An acceptor in a cubic valence band without spin–orbit coupling

The Luttinger parameters are γ₁ = 1, γ₂ = 0.05 and γ₃ = 0.1. With spin-1 matrices J, in effective atomic units, H = 0.6p² − 0.15Σ_a p_a²J_a² − 0.3Σ_(a<b) p_ap_b(J_aJ_b + J_bJ_a) − 1/r. Enclose E, the lowest level with F_z = L_z + J_z ≡ 0 mod 4 and odd parity, in the 3D continuum.

Bounds, including intermediate ones, are rounded outwards (lower ones down, upper ones up), and each ε up to which W ≥ 0 is proved is rounded down; even an exact value may get a small safety margin. Gaps and percentages come from the printed numbers.

The bands' inverse masses are 0.9 and 1.2 along [001], and 0.8 and 1.4 along [111]. The kinetic energy is ½p·Gp for a 9×9 matrix G, whose symmetric choice has eigenvalues 0.6 (×3), 0.9 (×2), 1.2 (×3) and 1.8. The momenta commute, so 0.15iε_abc J_c can be added to G_ab for free, which makes them 0.75 (×5), 1.05 (×3) and 2.1.

The kinetic energy is at least 0.3745p², and the sector's lowest Coulomb level has n = 2, so E ≥ −1/(2·0.749·2²) ≥ −0.1669. From above, the trial function r e^(−λr) with nℓ, m, spin = 2p, 1, −1 has ⟨H⟩ = 0.51λ² − 0.5λ, and λ = 0.49 gives E ≤ −0.1225.

To prove E ≥ ε, show that H − ε has no negative eigenvalue. For a share t of the kinetic energy, write H − ε = [t(p² + λ²)/2 − 1/r] + W. The bracket is diagonal in the Sturmians, which are Coulomb functions with the common exponent λ and ⟨1/r⟩ = 1. Its entries are tλn − 1, with n = radial nodes + ℓ + 1, so only the first few are negative. W is a sum of squares ‖Xψ‖². Projecting each Xψ on a few Sturmians can only lower it, and leaves a finite matrix (Bazley–Fox).

Now every square is projected on n ≤ N + 1 and ℓ ≤ max ℓ + 1. The upper bound is Rayleigh–Ritz's on n ≤ N, with its own λ, and both are checked in interval arithmetic.
N | max ℓ | functions | λ | t | lower | upper | gap/binding | seconds, given λ
2 | 1 | 3 | 0.85 | 0.42 | −0.1525 | −0.14880 | 0.025 | 0.1
3 | 2 | 6 | 0.65 | 0.71 | −0.1507 | −0.14880 | 0.013 | 0.1
4 | 3 | 14 | 0.65 | 0.71 | −0.15000 | −0.149555 | 0.0030 | 0.1
6 | 5 | 39 | 0.65 | 0.7 | −0.149726 | −0.1496418 | 5.6e-4 | 0.1
8 | 6 | 73 | 0.65 | 0.7 | −0.149671 | −0.1496449 | 1.7e-4 | 0.2
11 | 7 | 168 | 0.65 | 0.7 | −0.1496524 | −0.14964587 | 4.4e-5 | 0.3
15 | 8 | 280 | 0.65 | 0.7 | −0.1496476 | −0.14964594 | 1.1e-5 | 0.5
21 | 9 | 628 | 0.65 | 0.7 | −0.14964631 | −0.14964595 | 2.4e-6 | 2
The binding energy obeys 0.14964595 ≤ −E ≤ 0.14964631, and relative gaps use its lower end. The earlier lower bound falls short of the best upper one by 12% (G's least eigenvalue).

At N = 15 and ε = −0.1496476, W = ½p·(G − 0.7)p + 0.0017726.

Keeping only the lowest angular momenta, at N = 15 and the same λ, with t searched afresh:
max ℓ | its weight in ψ at N = 21 (uncertified) | lower | upper
1 | 0.99626 | −0.14991 | −0.14880
3 | 0.00363 | −0.1496533 | −0.149604
5 | 1.1e-4 | −0.1496477 | −0.14964573

At N = 15 and λ = 0.65, a small t leaves more Sturmians with tλn < 1, and a large t makes W ≥ 0 fail sooner:
t | 1/(tλ) | W ≥ 0 is proved up to ε = | lower
0.07 | 22.0 | −0.0148 | none found
0.2 | 7.69 | −0.0423 | −0.149659
0.4 | 3.85 | −0.0845 | −0.1496522
0.7 | 2.20 | −0.1479 | −0.1496476
0.72 | 2.14 | −0.1521 | −0.15211

The best Ritz function's moments (uncertified), with the first trial's in brackets, are ⟨1/r⟩ ≈ 0.299 (0.245), ⟨r⟩ ≈ 4.18 (5.10), ⟨p²⟩ ≈ 0.360 (0.240) and ⟨J_z²⟩ ≈ 1.00 (1.00).

Other levels, bounded the same way:
sector | level | lower | upper | level − E ≥ | ≤
F_z ≡ 1 mod 4, even | 1 | −0.52329 | −0.52317 | −0.37365 | −0.37352
F_z ≡ 0 mod 4, even | 1 | −0.52329 | −0.52317 | −0.37365 | −0.37352
F_z ≡ 1 mod 4, odd | 1 | −0.14965 | −0.14964 | −0.00001 | 0.00001

Varying a factor on γ₂ and γ₃:
factor | binding at least | at most
0.3 | 0.13135 | 0.13137
0.6 | 0.13852 | 0.13853
0.9 | 0.14667 | 0.14668
1 | 0.14964 | 0.14965